Pairing of 15 active neutrons in the orbits above ²⁰⁸Pb: quasi-spin bounds

Above a frozen core, the model keeps seven levels (g9/2, i11/2, j15/2, d5/2, s1/2, g7/2, d3/2) at ε = 0, 0.8, 1.4, 1.6, 2, 2.5, 2.6 MeV, with room for 5, 6, 8, 3, 1, 4, 2 time-reversed pairs. Of the 15 neutrons, one in i11/2 stays unpaired (seniority 1), and its fixed energy 0.8 is left out. With p_j pairs in level j, and S₊ = Σ S_j₊ creating a pair in any state,
H = 1.6 p₂ + 2.8 p₃ + 3.2 p₄ + 4 p₅ + 5 p₆ + 5.2 p₇ − G S₊S₋, G = 0.25 MeV.
Bound the lowest energy E in this sector.

Bounds are rounded outwards (lower ones down, upper ones up), and the terms that go into them to the safe side. Gaps come from the printed numbers, unless stated otherwise.

Blocking leaves Ω = 5, 5, 8, 3, 1, 4, 2 places for 7 pairs. The levels are quasi-spins 5/2, 5/2, 4, 3/2, 1/2, 2, 1, with S_j₊S_j₋ = p_j(Ω_j − p_j + 1). The Fermi sea p = (5, 2, 0, 0, 0, 0, 0) gives E ≤ 3.2 − 0.25·(5·1 + 2·4) = −0.05. The total quasi-spin is ≤ 14, so its Casimir gives S₊S₋ ≤ 7·22 = 154 and E ≥ 3.2 − 0.25·154 = −35.3. The state φ that attains 154 fills each level to 1/4, and has energy (1/4)·74.4 − 38.5 ≤ −19.90.

Pair vibrations (RPA). Close the lowest level, with five pairs and energy 0. Let b = S_j₋/√Ω_j above and S_j₊/√Ω_j below. Then b†b is at most the number of excitations and [b, b†] ≤ 1, so Bogoliubov's sum of squares for true bosons, if stable, still bounds H from below. Give the bosons the coupling 0.05, and bound the other 0.2 of G by the Casimir. The modes solve
5/z + 5/(1.6 − z) + 8/(2.8 − z) + 3/(3.2 − z) + 1/(4 − z) + 4/(5 − z) + 2/(5.2 − z) = 1/0.05.
At z = 0.903 the left side is at most 5.5371 + 7.1737 + 4.2172 + 1.3061 + 0.3229 + 0.9764 + 0.4655 < 1/0.05, so this chemical potential is stable, and the root below that is ≤ 0.568. Its shift from the closed level gives the zero-point energy, and the two extra pairs count at the chemical potential, so E ≥ 0 + 2·0.903 − (0.568 − 0) − 0.2·154 ≥ −29.57.

Cauchy–Schwarz. With weights w = 0.213, 0.169, 0.267, 0.124, 0.037, 0.128, 0.062 of sum 1, S₊S₋ ≤ Σ S_j₊S_j₋/w_j, so H ≥ Σ f_j(p_j) with convex f_j:
f₁ = −(0.25/0.213) p(6 − p), increments −5.87, −3.52, −1.17, 1.17, 3.52
f₂ = 1.6 p − (0.25/0.169) p(6 − p), increments −5.80, −2.84, 0.12, 3.08, 6.04
f₃ = 2.8 p − (0.25/0.267) p(9 − p), increments −4.69, −2.82, −0.95, 0.93, 2.80, 4.67, 6.55, 8.42
f₄ = 3.2 p − (0.25/0.124) p(4 − p), increments −2.85, 1.18, 5.22
f₅ = 4 p − (0.25/0.037) p(2 − p), increments −2.76
f₆ = 5 p − (0.25/0.128) p(5 − p), increments −2.81, 1.09, 5.00, 8.91
f₇ = 5.2 p − (0.25/0.062) p(3 − p), increments −2.86, 5.20
The 7 smallest increments end at −2.84 (next: −2.82) and give p = (2, 2, 1, 1, 0, 0, 1), so E ≥ −9.39 − 8.635 − 4.691 − 2.849 + 0 + 0 − 2.865 ≥ −28.43.

Two-level pieces. Write H as a sum of six pieces, each with one step of the spectrum and a share of G, so that E is at least the sum of their minima. With q pairs above level k, a piece is tridiagonal in q, for two quasi-spins that Perron–Frobenius makes maximal.
k | piece | quasi-spins | q | lowest ≥
1 | 1.6 q − 0.09 S₊S₋ | 5/2, 23/2 | 2 to 7 | −5.638
2 | 1.2 q − 0.075 S₊S₋ | 5, 9 | 0 to 7 | −7.066
3 | 0.4 q − 0.02 S₊S₋ | 9, 5 | 0 to 7 | −2.389
4 | 0.8 q − 0.03 S₊S₋ | 21/2, 7/2 | 0 to 7 | −3.797
5 | 1 q − 0.0325 S₊S₋ | 11, 3 | 0 to 6 | −4.195
6 | 0.2 q − 0.0025 S₊S₋ | 13, 1 | 0 to 2 | −0.358
Piece 1 has diagonal (−1.21, −1.59, −1.61, −1.27, −0.57, 0.49) and off-diagonal −0.09·(√315, √640, √855, √864, √595). Shifted by 5.638, its pivots are 4.43, 3.47, 2.53, 1.64, 0.790, 0.026 > 0.
Piece 5 has diagonal (−3.64, −2.51, −1.25, 0.14, 1.66, 3.31, 5.09) and off-diagonal −0.0325·(√672, √1020, √1080, √912, √600, √252). Shifted by 4.195, its pivots are 0.555, 0.406, 0.292, 0.427, 3.60, 7.33, 9.2 > 0.
Piece 6 has diagonal (−0.35, −0.12, 0.12) and off-diagonal −0.0025·(√280, √252). Shifted by 0.358, its pivots are 0.00800, 0.0193, 0.40 > 0.
Summing all six, E ≥ −23.45.

Barta. No off-diagonal element of H is positive, so E is at least the least local energy Hψ/ψ of any ψ > 0. With the amplitude Π x_j^p_j on each placement of the 7 pairs, Hψ/ψ = Σ 2ε_j p_j − G[7 + (Σ p_j/x_j)(Σ (Ω_j − p_j) x_j)]. For x = 1, 0.751, 0.633, 0.601, 0.545, 0.489, 0.482, the five lowest of the 955 fillings p and the highest are
(0, 5, 2, 0, 0, 0, 0): 13.6 − 0.25·(7 + 9.818·14.066) ≥ −22.68
(0, 0, 0, 0, 1, 4, 2): 34.4 − 0.25·(7 + 14.1642·15.622) ≥ −22.67
(0, 0, 7, 0, 0, 0, 0): 19.6 − 0.25·(7 + 11.0585·14.656) ≥ −22.67
(0, 0, 0, 2, 1, 4, 0): 30.4 − 0.25·(7 + 13.343·15.384) ≥ −22.67
(0, 0, 6, 1, 0, 0, 0): 20 − 0.25·(7 + 11.143·14.688) ≥ −22.67
(3, 0, 0, 0, 0, 2, 2): 20.4 − 0.25·(7 + 11.24·14.145) ≥ −21.10
So E ≥ −22.68.

The projected BCS state (S₁₊ + 0.77 S₂₊ + 0.64 S₃₊ + 0.61 S₄₊ + 0.55 S₅₊ + 0.49 S₆₊ + 0.47 S₇₊)⁷|blocked⟩/7! has a squared norm of about 7786, the t⁷ coefficient of (1 + t)⁵ (1 + 0.5929 t)⁵ (1 + 0.4096 t)⁸ (1 + 0.3721 t)³ (1 + 0.3025 t) (1 + 0.2401 t)⁴ (1 + 0.2209 t)². It has ⟨p⟩ ≈ 2.11, 1.48, 1.78, 0.619, 0.173, 0.568, 0.264 and, from unrounded values, Σ 2ε_j⟨p_j⟩ ≤ 14.25583 and ⟨S₊S₋⟩ ≥ 145.36168, so E ≤ 14.25583 − 0.25·145.36168 ≤ −22.0845. Barta's least and greatest local energies Hψ/ψ for a converged ψ > 0 (955 components, 50 ms) give −22.0865 ≤ E ≤ −22.0864, with ⟨p⟩ ≈ 2.11, 1.48, 1.80, 0.616, 0.172, 0.557, 0.267. That upper bound is a gain of 22.0364 MeV on the sea, of which this projected state misses 0.0086%.

The column G = 0.25 gives the gap from each lower bound above to −22.0864, as a share of that gain. The other two use their own gains, and retuned, unrounded bounds.
method | G = 0.0625 | G = 0.25 | G = 1 | time
Casimir | 636% | 60% | 12% | <1 ms
bosons | 157% | 34% | 7.2% | 0.2 s
Cauchy–Schwarz | 82% | 29% | 25% | 0.1 s
two-level pieces | 123% | 6.2% | 0.30% | 0.2 s
Barta | 84% | 2.7% | 0.11% | 70 ms